A ground-state bootstrap for the frustrated Ising chain in a tilted field

Each site n ∈ ℤ has a spin ½, with Pauli matrices Xₙ, Yₙ, Zₙ, and

H = Σₙ [XₙXₙ₊₁ + XₙXₙ₊₂ − 0.5 (Zₙ + Xₙ)].

Without a trial state, bound ⟨Zₙ⟩ and the energy per site, e, in every translation-invariant ground state.

Bounds are rounded outwards (lower ones down, upper ones up). Widths and percentages come from the printed bounds.

A ground state is stationary and no local operator A can lower its energy, so ⟨[H, A]⟩ = 0 and ⟨A†[H, A]⟩ ≥ 0. Here

[H, Xₙ] = 2i(−0.5Yₙ),
[H, Yₙ] = 2i(0.5Xₙ − 0.5Zₙ + Xₙ₋₁Zₙ + ZₙXₙ₊₁ + Xₙ₋₂Zₙ + ZₙXₙ₊₂),
[H, Zₙ] = 2i(0.5Yₙ − Xₙ₋₁Yₙ − YₙXₙ₊₁ − Xₙ₋₂Yₙ − YₙXₙ₊₂).

A semidefinite program over locally translation-invariant density matrices on four spins gives only ⟨Zₙ⟩ ≥ −1. Each line adds one equation, or the real part of one inequality, rescaled and with its strings translated to the origin. It was picked for its gain and brevity, from up to 12 violated ones tried at that step. Its value at the previous optimum and the program's new bound follow. Any last steps that gained almost nothing are left out.
- A = 2X₁X₂ + iX₁Y₂: ⟨X₁ + 10Z₁ − 4X₁X₂ − 4Z₁Z₂ − 4X₁X₃⟩ ≥ 4 (was −14.00), and now ⟨Zₙ⟩ ≥ −0.151.
- A = 3X₁ + iY₁: ⟨X₁ + 10Z₁ − 4X₁X₂ − 4X₁X₃⟩ ≥ 6 (was 1.63), and now ⟨Zₙ⟩ ≥ 0.207.

Starting afresh from ⟨Zₙ⟩ ≤ 1:
- A = X₁Y₂: ⟨2Z₁ + X₁X₂ − X₁Z₂ − Y₁Y₂ + 2X₁X₂Z₃ + 2X₁Z₂X₃ + 2X₁Z₂X₄⟩ = 0 (was 2.00), and now ⟨Zₙ⟩ ≤ 0.920.
- A = Y₁: ⟨X₁ − Z₁ + 2X₁Z₂ + 2Z₁X₂ + 2X₁Z₃ + 2Z₁X₃⟩ = 0 (was −0.57), and now ⟨Zₙ⟩ ≤ 0.915.
- A = Z₁Y₂: ⟨Y₁Y₂ + Z₁X₂ − Z₁Z₂ − 2X₁Y₂Y₃ + 2X₁Z₂Z₃ − 2Y₁Y₂X₃ + 2Z₁Z₂X₃ + 2Z₁Z₂X₄ − 2X₁Y₃Y₄⟩ = 0 (was 0.34), and now ⟨Zₙ⟩ ≤ 0.911.
- A = X₁X₂ + Y₁Y₂ + Z₁Z₂: ⟨X₁X₃ − X₁X₄⟩ ≤ 0 (was 0.10), and now ⟨Zₙ⟩ ≤ 0.909.

Starting afresh from e ≤ 2.528:
- A = Y₁ + iZ₁ − 2Y₁X₂: ⟨34X₁ + 9Z₁ − 36X₁X₂ − 4Z₁X₂ − 32X₁X₃ − 8X₁X₄ + 16X₁X₂X₃ + 8X₁X₃X₄⟩ ≥ 10 (was −133.85), and now e ≤ 0.184.
- A = X₁ + 2iY₁ + 2iY₁X₂: ⟨12X₁ − 13Z₁ + 24X₁X₂ − 8Z₁X₂ + 32X₁X₃ + 32X₁X₂X₃ + 16X₁X₃X₄⟩ ≤ −4 (was 27.74), and now e ≤ −0.036.
- A = 2X₁X₂ + iX₁Y₂ + iY₁X₂: ⟨X₁ + 8Z₁ − 4X₁X₂ + 2Y₁Y₂ − 4Z₁Z₂ − 4X₁X₃⟩ ≥ 4 (was −5.01), and now e ≤ −0.164.

The state may be averaged over complex conjugation and over the Pauli strings that commute with H, which settles many equations. With the remaining ones that fit the window (for single strings A within it), and the inequalities of all A on k adjacent spins, the bounds are as follows. Widths are those of e, relative to the estimate |e| ≈ 1.07154 from the trial state below.

spins | k | equations | ⟨Zₙ⟩ | e | width / |e| | time
3 | 1 | 1 | 0.250 to 0.994 | −1.159 to −0.527 | 59% | 0.09 s
4 | 2 | 6 | 0.255 to 0.902 | −1.134 to −0.665 | 44% | 0.2 s
5 | 3 | 32 | 0.270 to 0.816 | −1.0859 to −0.744 | 32% | 2 s
6 | 3 | 144 | 0.271 to 0.682 | −1.082 to −0.754 | 31% | 31 s

A matrix-product state of bond dimension 32 has ⟨Zₙ⟩ = 0.3659 and proves e ≤ −1.07154. On five spins:

conditions | ⟨Zₙ⟩
equations only | −0.587 to 0.816
equations, k = 1 | 0.259 to 0.816
equations, k = 2 | 0.263 to 0.816
equations, k = 3 | 0.270 to 0.816
e ≤ −1.07154 only | 0.219 to 0.656
equations, k = 3, e ≤ −1.07154 | 0.275 to 0.546

On five spins positivity alone gives e ≥ −1.0877, and commutators raise that to −1.0859, closing about 11% of its gap to −1.07154. Without a trial state, the best bounds are 0.271 ≤ ⟨Zₙ⟩ ≤ 0.682 and −1.082 ≤ e ≤ −0.754. They come from the first table's row for six spins. The programs' certificates are not printed.